A Delsarte–Yudin test of an eigenspace embedding of the Clebsch graph with all antipodes as a ground state of exp(−2r)/r on S⁹

N = 32 classical particles lie on the unit sphere in ℝ¹⁰, and r is the chord between two. The energy E sums exp(−2r)/r over all 496 pairs, and E₀ is its minimum. The candidate is the vertices of the Clebsch graph, which is distance-regular with intersection array {5, 4; 1, 2}, projected on the eigenspace 1 of its adjacency matrix and normalized, together with their negatives.

Bounds are rounded outwards (lower ones down, upper ones up). Unlike other decimals, differences from a bound (also as percentages) use its printed value, and shares of the slack are rounded so that they add up.

A vertex has 5, 10 others at graph distances 1, 2. The eigenvalue equation for the inner products t_i at distance i reads 5t₁ = 1, 1 + 4t₂ = t₁, so they are 1/5, −1/5. Their squares sum to 8/5 over all vertices, which confirms the dimension 16/(8/5) = 10. The negatives repeat each count with the opposite sign.

Write exp(−2r)/r as f(t), with t = x·y = 1 − r²/2. The zonal polynomials of S⁹ are P₁ = t, P₂ = (10t² − 1)/9, P₃ = (4t³ − t)/3, P₄ = (56t⁴ − 24t² + 1)/33, … Decimals are calculated from unrounded values, and then rounded.
t | partners n | f | P₂ | P₃ | P₄
−1 | 1 | 0.0091578 | 1 | −1 | 1
−1/5 | 15 | 0.029126 | −1/15 | 7/125 | 27/6875
1/5 | 15 | 0.062987 | −1/15 | −7/125 | 27/6875
So E/N = ½ Σ n f = 0.69543. The candidate's structure factors S_k = 1 + Σ n P_k are S₁ = 0, S₂ = 0, S₃ = 0, S₄ = 2912/1375, so it's a 3-design. Any configuration's S_k are sums of squares, and for h = Σ c_k P_k,
2E/N = 32c₀ − h(1) + Σ n (f − h) + Σ_(k≥1) c_k S_k.
A bound needs h ≤ f and c₁, c₂, … ≥ 0.

Interpolating f at its own −1, −1/5, −1/5, 1/5, 1/5 gives Newton coefficients 0.0091578, 0.02496, 0.030971, 0.046931, 0.061883, and h = 0.053899 + 0.1101 P₁ + 0.11979 P₂ + 0.090893 P₃ + 0.036467 P₄. It proves E₀/N ≥ 0.6568, and misses the candidate by (c₄S₄)/2 ≈ 0.0386.

In an ideal 3-design, the 31 partners would have Σt = −1, Σt² = 11/5, Σt³ = −1. Gauss quadrature puts them at the roots of 35t² + 15t − 2, that is at −0.5353, 0.1067, with weights 6.71, 24.29. Let h touch f nearby. The divided differences of f at −5/9, −5/9, 1/9, 1/9 are
order 0: 0.016653, 0.016653, 0.052113, 0.052113
order 1: 0.024236, 0.053189, 0.10748
order 2: 0.04343, 0.081439
order 3: 0.057014
Newton's products expand as
t + 5/9 = 5/9 + P₁
(t + 5/9)² = 331/810 + (10/9) P₁ + (9/10) P₂
(t + 5/9)²(t − 1/9) = 479/7290 + (47/108) P₁ + (9/10) P₂ + (3/4) P₃
So h = 0.051611 + 0.097303 P₁ + 0.0904 P₂ + 0.04276 P₃. The slack f − h = (t + 5/9)²(t − 1/9)² f⁽⁴⁾(ξ)/24 is nonnegative, like every derivative of f. Hence E₀/N ≥ (32c₀ − h(1))/2 ≈ (32 × 0.051611 − 0.28207)/2, and
0.6847 ≤ E₀/N ≤ 0.6955.

These bounds differ by 0.0108, which is 5.9% of the 0.184 saved over random positions. Of the slack, 33.7% comes from t = −1, 42.7% from t = −1/5 and 23.6% from t = 1/5. The candidate is not a ground state: numerical descent reaches a verified E/N ≤ 0.6884, which is below the candidate's E/N by 0.00703, or 65% of the gap. So 0.6847 ≤ E₀/N ≤ 0.6884.

Lower degrees give 0.609 (degree 1, contacts at −0.032) and 0.661 (degree 2, contacts at −1, 0.04).